Anharmonic zero-point energy of bromodifluoroamine

In dimensionless normal coordinates q ∈ ℝ⁶, without rotational and Coriolis terms, model bromodifluoroamine (SMILES FN(F)Br) by H = Σωᵢ(pᵢ² + qᵢ²)/2 + V₃ + V₄ + 0.04Σqᵢ⁶, with pᵢ = −i∂ᵢ. In cm⁻¹, ω₁ = 956 (N–F stretch), ω₂ = 846 (N–F stretch), ω₃ = 632 (mixed), ω₄ = 554 (bend), ω₅ = 307 (bend) and ω₆ = 278 (mixed), and

V₃ = −36q₁³ + 18q₁²q₃ − 26q₁²q₄ − 138q₁q₂² − 23q₁q₂q₅ + 26q₁q₃² − 16q₁q₄² − 35q₂²q₄ − 14q₃³ − 25q₃²q₆ − 17q₃q₆² − 18q₄³ + 12q₄²q₆ − 13q₄q₆² − 15q₅²q₆ − 8.7q₆³,
V₄ = 1.2q₁⁴ + 22q₁²q₂² − 6.6q₁²q₃² + 0.34q₁²q₄² − 2.5q₁²q₅² − 0.4q₁²q₆² + 3.8q₂⁴ − 5.1q₂²q₃² − 3.6q₂²q₄² − 2.9q₂²q₅² + 0.55q₃⁴ − 0.6q₃²q₄² + 3.5q₃²q₆² + 0.53q₄⁴ − 0.84q₄²q₅² + 0.65q₄²q₆² + 0.54q₅²q₆² + 0.41q₆⁴.

These are the leading terms, rounded, of a fit to B3LYP/def2-TZVPP gradients, and the sextic wall is added by hand. Bound the lowest eigenvalue E. All claims are about this model, not about experiment.

Bounds, including any figure marked "at least", are rounded outwards (lower ones down, upper ones up), and the threshold for t is rounded up. Widths and percentages come from the printed numbers.

The wall is needed. Without it, the potential along q = t(1, 0, 0, 0, 1, 0) is 631.5t² − 36t³ − 1.3t⁴, negative beyond t = 12.2, so a wave packet moved out there has arbitrarily low energy.

The harmonic ground state has energy 1786.5, plus ¾(1.2 + 3.8 + 0.55 + 0.53 + 0.41) + ¼(22 − 6.6 + 0.34 − 2.5 − 0.4 − 5.1 − 3.6 − 2.9 − 0.6 + 3.5 − 0.84 + 0.65 + 0.54) = 5.99 from V₄ and 0.45 from the wall. So E ≤ 1792.94. At second order, V₃'s mean slopes lower this by 118²/1912 + 20.5²/1264 + 64²/1108 + 27.05²/556 = 12.63, and its three-quantum states by 3.09 (1.80 from q₁q₂²). The result, 1777.22, is no bound.

For polynomials Wᵢ(q), ‖(∂ᵢ + Wᵢ)ψ‖² ≥ 0 says that pᵢ² ≥ ∂ᵢWᵢ − Wᵢ². So E ≥ L if the potential plus Σωᵢ(∂ᵢWᵢ − Wᵢ²)/2 − L is a sum of squares. A semidefinite program finds W and Gram matrices of sizes 50 and 34, which are then made exact and checked. The slack is the distance from L to the best upper bound, 1777.23, relative to the 15.7 by which the harmonic state lies above that.

terms in Wᵢ | coefficients | L | slack | time
linear | 24 | 1204.1 | 3650% | 1.0 s
linear, and qᵢ², qᵢ³ | 34 | 1587.5 | 1210% | 1.0 s
any quadratic (without qᵢ³) | 92 | 1676.6 | 641% | 1.2 s
cubic in qᵢ and one other mode | 132 | 1769.2 | 51% | 1.3 s
any cubic | 268 | 1775.1 | 14% | 3.6 s

Ritz's method gives E ≤ 1780.35 with up to 2 quanta (28 states), 1777.26 with up to 4 quanta (210 states) and 1777.23 with up to 6 quanta (924 states). Up to 10 quanta change none of these digits.

The last certificate's largest terms are

W₁ ≈ 0.995q₁ − 0.084 − 0.047q₂² − 0.038q₁²
W₂ ≈ 0.998q₂ − 0.109q₁q₂ − 0.007q₂q₄ + 0.005q₁²q₂
W₃ ≈ 0.998q₃ − 0.032q₃q₆ − 0.023 + 0.023q₁q₃
W₄ ≈ 0.995q₄ − 0.053q₂² − 0.048 − 0.042q₁²
W₅ ≈ 0.996q₅ − 0.056q₁q₂ − 0.034q₅q₆ − 0.006q₂²q₅
W₆ ≈ 0.998q₆ − 0.069 − 0.031q₆² − 0.029q₃q₆

To first order, −138q₁q₂² calls for 2·(−138)/2648 = −0.10 as the coefficient of q₁q₂ in W₂; the optimum has −0.11. The dual program is a relaxation: it minimizes the energy over moments of q that obey just these inequalities. The next table gives the fall in L when one Wᵢ alone is kept linear, and uncertified moments for linear W / cubic W / the best Ritz state.

mode | loss | ⟨q⟩ | ⟨q²⟩ | ⟨q⁴⟩
1 (956) | 70 | 0.079 / 0.126 / 0.124 | 0.763 / 0.525 / 0.523 | 25.10 / 0.68 / 0.83
2 (846) | 70 | 0 | 0.886 / 0.511 / 0.508 | 36.72 / 0.58 / 0.78
3 (632) | 24 | 0.002 / 0.033 / 0.033 | 0.745 / 0.505 / 0.505 | 26.69 / 0.76 / 0.77
4 (554) | 32 | 0.148 / 0.121 / 0.120 | 1.163 / 0.523 / 0.523 | 50.91 / 0.82 / 0.83
5 (307) | 0.48 | 0 | 0.826 / 0.508 / 0.507 | 29.20 / 0.77 / 0.77
6 (278) | 11 | 0.040 / 0.098 / 0.097 | 0.579 / 0.514 / 0.514 | 11.33 / 0.78 / 0.80

Of the first row's slack, the second row (one-mode terms) removes 67%, and the fourth (those and pairs of modes) 98.6%. For this model of bromodifluoroamine, 1775.1 ≤ E ≤ 1777.23, a width of 0.12% of E. The harmonic value 1786.5 is too high by at least 9.2, and the second-order one is not excluded. With the wall raised from 0.04, the same methods give [1776.6, 1778.3] (width 1.7) at 0.12 and [1779.2, 1781.6] (width 2.4) at 0.4.

Gaps and ratios use the printed bounds unless stated. Intermediate decimals and uncertified values are each rounded from full precision. The final lower bound is the row 'any cubic', and needs its whole certificate, not just the terms printed.